Bound states of a network with eight attractive vertices and two leads

The wires are AB, BL, CD, CF, FI of length 1; AC, KM of length 2; DE, DG, GH, HJ, HK, KL of length 3. Half-infinite leads start at B and L. A continuous ψ has the energy ∫ψ′² + Σαψ(vertex)², with α = −2 at A, B, F, G, H, J, K and L; α = 0 at C, D, E, I and M. Count the levels λ = −κ² below the continuum, and bound them.

Bounds on λ and κ are rounded outwards (lower ones down, upper ones up), and for the supersolution κ coth κℓ is rounded down and κ/sinh κℓ up. Percentages and factors come from the printed bounds, and are rounded up.

For given vertex values, named after the vertices, the least energy is approached with ψ linear on the wires and nearly constant on the leads:

−A²/2 + 5C²/2 + 5D²/3 + E²/3 − 4G²/3 − H² + I² − 5J²/3 − 5K²/6 − 2L²/3 + M²/2 − 2AB − AC − 2BL − 2CD − 2CF − 2DE/3 − 2DG/3 − 2FI − 2GH/3 − 2HJ/3 − 2HK/3 − 2KL/3 − KM
= (1/3)(E − D)² + (I − F)² − (F + C)² − (5/3)(J + H/5)² + (1/2)(M − K)² − (1/2)(A + 2B + C)² + 2(B + C/2 − L/2)² + (7/2)(C − 2D/7 + L/7)² + (22/21)(D − 7G/22 + 3L/22)² − (95/66)(G + 22H/95 − 3L/95)² − (244/285)(H + 95K/244 + 3L/244)² − (881/732)(K + 241L/881)² − (5136/4405)L².

With seven negative squares, there are exactly seven negative levels.

Cutting every wire at its midpoint lowers all levels, and forcing ψ = 0 at a vertex's neighbours raises the lowest. Either way, each attractive vertex is left at the centre of a star, whose κ solves one equation.

vertex | cut star | pinned star
A | κ[tanh(κ/2) + tanh(κ)] = 2, κ ≤ 1.362 | κ[coth(κ) + coth(2κ)] = 2, κ ≥ 0.742
B | κ[1 + 2 tanh(κ/2)] = 2, κ ≤ 1.028 | unbound: Σ1/ℓ = 2 ≥ 2
F | κ[2 tanh(κ/2)] = 2, κ ≤ 1.544 | unbound: Σ1/ℓ = 2 ≥ 2
G | κ[2 tanh(3κ/2)] = 2, κ ≤ 1.082 | κ[2 coth(3κ)] = 2, κ ≥ 0.994
H | κ[3 tanh(3κ/2)] = 2, κ ≤ 0.8 | κ[3 coth(3κ)] = 2, κ ≥ 0.638
J | κ[tanh(3κ/2)] = 2, κ ≤ 2.01 | κ[coth(3κ)] = 2, κ ≥ 1.99
K | κ[tanh(κ) + 2 tanh(3κ/2)] = 2, κ ≤ 0.839 | κ[coth(2κ) + 2 coth(3κ)] = 2, κ ≥ 0.605
L | κ[1 + tanh(κ/2) + tanh(3κ/2)] = 2, κ ≤ 0.878 | κ[1 + coth(κ) + coth(3κ)] = 2, κ ≥ 0.434

So −4.05 ≤ λ₁ ≤ −3.96.

For given vertex values, the least energy plus κ²∫ψ² is a quadratic form. Its matrix Q has the diagonal α + κ×(leads) + Σκ coth κℓ and the off-diagonals −κ/sinh κℓ. At κ = 2.01, (κ coth κℓ, κ/sinh κℓ) is (2.083, 0.549) for ℓ = 1; (2.011, 0.073) for ℓ = 2; (2.010, 0.010) for ℓ = 3. Rounded down and applied to (1, 1, 1, 1, 1, 1, 1, 1, 1, 20, 1, 1, 1), Q gives

A: 2.094×1 − 0.549×1 − 0.073×1 = 1.472
B: 4.176×1 − 0.549×(1 + 1) = 3.078
C: 6.177×1 − 0.073×1 − 0.549×(1 + 1) = 5.006
D: 6.103×1 − 0.549×1 − 0.010×(1 + 1) = 5.534
E: 2.010×1 − 0.010×1 = 2
F: 2.166×1 − 0.549×(1 + 1) = 1.068
G: 2.020×1 − 0.010×(1 + 1) = 2
H: 4.030×1 − 0.010×(1 + 20 + 1) = 3.81
I: 2.083×1 − 0.549×1 = 1.534
J: 0.010×20 − 0.010×1 = 0.19
K: 4.031×1 − 0.010×(1 + 1) − 0.073×1 = 3.938
L: 4.103×1 − 0.549×1 − 0.010×1 = 3.544
M: 2.011×1 − 0.073×1 = 1.938

Such a positive vector with no negative row (a supersolution) makes Q positive semidefinite, so λ₁ ≥ −4.0401. In general Q has one negative pivot for each level below −κ². Take the pivots from A to M.

At κ = 2.001 they are 2.08, 4.01, 6.15, 6.03, 2.00, 2.10, 2.00, 4.00, 1.93, 0.0010, 4.00, 4.00, 2.00, and at 1.999 the negative one is J's −0.0010, so −4.0041 ≤ λ₁ ≤ −3.9960.
At κ = 1.109 they are 0.515, 0.561, 3.51, 3.41, 1.11, 0.557, 0.222, 1.31, 0.169, −0.893, 1.35, 0.0053, 1.05, and at 1.108 the negative ones are J's −0.89 and L's −0.041, so −1.2299 ≤ λ₂ ≤ −1.2276.
At κ = 1.054 they are 0.431, 0.122, 1.54, 3.01, 1.06, 0.169, 0.112, 1.10, −2.83, −0.949, 1.19, 0.052, 1.02, and at 1.053 the negative ones are I's −7.6, J's −0.95 and L's −0.046, so −1.1110 ≤ λ₃ ≤ −1.1088.
At κ = 1.002 they are 0.353, −0.416, 4.51, 3.17, 1.00, 0.460, 0.011, 0.093, −0.348, −1.07, 0.978, 3.37, 0.961, and at 1.001 the negative ones are B's −0.43, H's −0.12, I's −0.18 and J's −0.87, so −1.0041 ≤ λ₄ ≤ −1.0020.
At κ = 0.726 they are −0.020, 43.1, 3.31, 2.41, 0.733, 0.058, −0.527, 0.287, −13.2, −1.35, 0.210, 0.465, 0.019, and at 0.725 the negative ones are A's −0.021, G's −0.53, I's −14, J's −1.4 and M's −0.0031, so −0.5271 ≤ λ₅ ≤ −0.5256.
At κ = 0.578 they are −0.186, 5.61, 3.05, 2.05, 0.594, −0.120, −0.784, −0.098, 8.71, −0.933, 0.606, 0.045, 0.022, and at 0.577 the negative ones are A's −0.19, F's −0.12, G's −0.79, H's −0.10, J's −0.94 and M's −0.10, so −0.3341 ≤ λ₆ ≤ −0.3329.
At κ = 0.486 they are −0.274, 4.01, 2.91, 1.84, 0.511, −0.221, −0.941, −0.314, 5.31, −1.28, −0.061, 0.763, 0.015, and at 0.485 the negative ones are A's −0.28, F's −0.22, G's −0.94, H's −0.32, J's −1.3, K's −0.064 and M's −0.0054, so −0.23620 ≤ λ₇ ≤ −0.23522.

Against those upper bounds, κ² of the deepest cut stars overstates the binding energies by at most 1.2%, 95%, 68%, 17%, a factor of 2.1, a factor of 2.4 and a factor of 3.0, and the supersolution, with κ set just above the numerical ground state's, overstates the first by at most 1.2%.